Building the Kantorovich potential of five electrons on 13 sites of a kagome lattice

A finite lattice model has five electrons, at most one per site. Along two unit vectors at 60°, the sites are A (3,0), B (4,0), C (3,1), D (5,1), E (2,2), F (3,2), G (4,2), H (5,2), J (1,3), K (3,3), L (0,4), M (3,4), P (3,5):

    A B
     C   D
    E F G H
   J   K
  L     M
         P

The Coulomb pair energy 60/r is rounded to w = 60, 35, 30, 23, 20, 17, 17, 15, 14, 13, 12 at squared distances r² = 1, 3, 4, 7, 9, 12, 13, 16, 19, 21, 25. The mean occupations are ρ = A 0.2, B 0.2, C 0.4, D 0.4, E 0.6, F 0.8, G 0.6, H 0.2, J 0.4, K 0.6, L 0.2, M 0.2, P 0.2. A plan is a mixture of configurations (lists of occupied sites) with these means, and V is the least mean repulsion of any plan. No quantum state with these occupations has less.

The pair energies are
   B  C  D  E  F  G  H  J  K  L  M  P
A 60 60 23 35 30 23 17 23 20 17 15 12
B    60 35 30 35 30 23 20 23 15 17 13
C       30 60 60 35 23 30 30 20 20 15
D          23 35 60 60 17 30 14 23 17
E             60 30 20 60 35 30 23 17
F                60 30 35 60 23 30 20
G                   60 23 60 17 35 23
H                      17 35 14 30 23
J                         30 60 23 17
K                            23 60 30
L                               20 17
M                                  60

Given any potential u on the sites, call a configuration's repulsion minus its sum of u its net energy. If c is the lowest of the 1287 net energies, averaging gives V ≥ c + Σ u_i ρ_i. Start from the potential of ρ less the one unit of charge nearest the site (its own first), rounded: u = A 94, B 106, C 151, D 113, E 151, F 182, G 163, H 106, J 111, K 155, L 79, M 102, P 73. The lowest is CFGJP, with c = 318 − 151 − 182 − 163 − 111 − 73 = −362, so V ≥ −362 + 689 = 327.

If every lowest configuration has at most k electrons in a set S, but ρ(S) > k, raising u on S by δ gains δ(ρ(S) − k), until a fuller configuration ties. Each step scans many sets for an S with a large gain. It lists the configurations that are lowest, then one that ties with them soonest and its present net energy.
1. S = DEFH has ρ = 2 but gets 1 from CFGJP. BEFGP has 2 there, at 318 − 106 − 151 − 182 − 163 − 73 = −357, so δ = 5. Now u = (94, 106, 151, 118, 156, 187, 163, 111, 111, 155, 79, 102, 73), c = −367, V ≥ 332.
2. S = ADEFGHKM has ρ = 3.6 but gets at most 3 from BEFGP, CFGJP. AEFGM has 5 there, at 341 − 94 − 156 − 187 − 163 − 102 = −361, so δ = 6/2 = 3. Now u = (97, 106, 151, 121, 159, 190, 166, 114, 111, 158, 79, 105, 73), c = −376, V ≥ 333.8.
3. S = DGH has ρ = 1.2 but gets 1 from AEFGM, AEFHK, BEFGM, BEFGP, BEFHK, BEFHM. DEFGP has 2 there, at 345 − 121 − 159 − 190 − 166 − 73 = −364, so δ = 12. Now u = (97, 106, 151, 133, 159, 190, 178, 126, 111, 158, 79, 105, 73), c = −388, V ≥ 336.2.
4. S = CFGK has ρ = 2.4 but gets at most 2 from AEFGM, AEFHK, BEFGM, BEFGP, BEFHK, BEFHM, DEFGP, EFGHL. CDEGK has 3 there, at 393 − 151 − 133 − 159 − 178 − 158 = −386, so δ = 2. Now u = (97, 106, 153, 133, 159, 192, 180, 126, 111, 160, 79, 105, 73), c = −392, V ≥ 337.
5. S = EJKLMP has ρ = 2.2 but gets 2 from AEFGM, AEFHK, BEFGM, BEFGP, BEFHK, CDEGK, CDFJK, CDFKL, CDGJK, CFHJK, CFHKL, DEFGP, EFGHL. BEGKL has 3 there, at 293 − 106 − 159 − 180 − 160 − 79 = −391, so δ = 1. Now u = (97, 106, 153, 133, 160, 192, 180, 126, 112, 161, 80, 106, 74), c = −394, V ≥ 337.2.

The lowest configurations can now be mixed into ρ, and such a plan attains the bound:
probability | configuration | repulsion | sum of u
0.2 | AEFGM | 35 + 30 + 23 + 15 + 60 + 30 + 23 + 60 + 30 + 35 = 341 | 735
0.2 | BEGKL | 30 + 30 + 23 + 15 + 30 + 35 + 30 + 60 + 17 + 23 = 293 | 687
0.2 | CDFJK | 30 + 60 + 30 + 30 + 35 + 17 + 30 + 35 + 60 + 30 = 357 | 751
0.2 | CFHJK | 60 + 23 + 30 + 30 + 30 + 35 + 60 + 17 + 35 + 30 = 350 | 744
0.2 | DEFGP | 23 + 35 + 60 + 17 + 60 + 30 + 17 + 60 + 20 + 23 = 345 | 739
Hence V = 0.2·341 + 0.2·293 + 0.2·357 + 0.2·350 + 0.2·345 = 337.2, which is 79.84 below the mean field, Σ_{i<j} w_ij ρ_i ρ_j = 417.04. Relative to that 79.84, the gap was 13% initially, 6.5% after step 1, 1.3% after step 3 and 0.25% after step 4.

A state with this density exceeds V by its mean net energy above c. The next configurations are AEFGP (1 above), CDEGM (1 above), CDFJM (1 above), CEGKP (1 above), CFGJP (1 above) and DEFGL (1 above), which ties with two others. So any state with this density, quantum or classical, whose repulsion is at most 337.3 has at least 90% of its probability on the 16 lowest ones.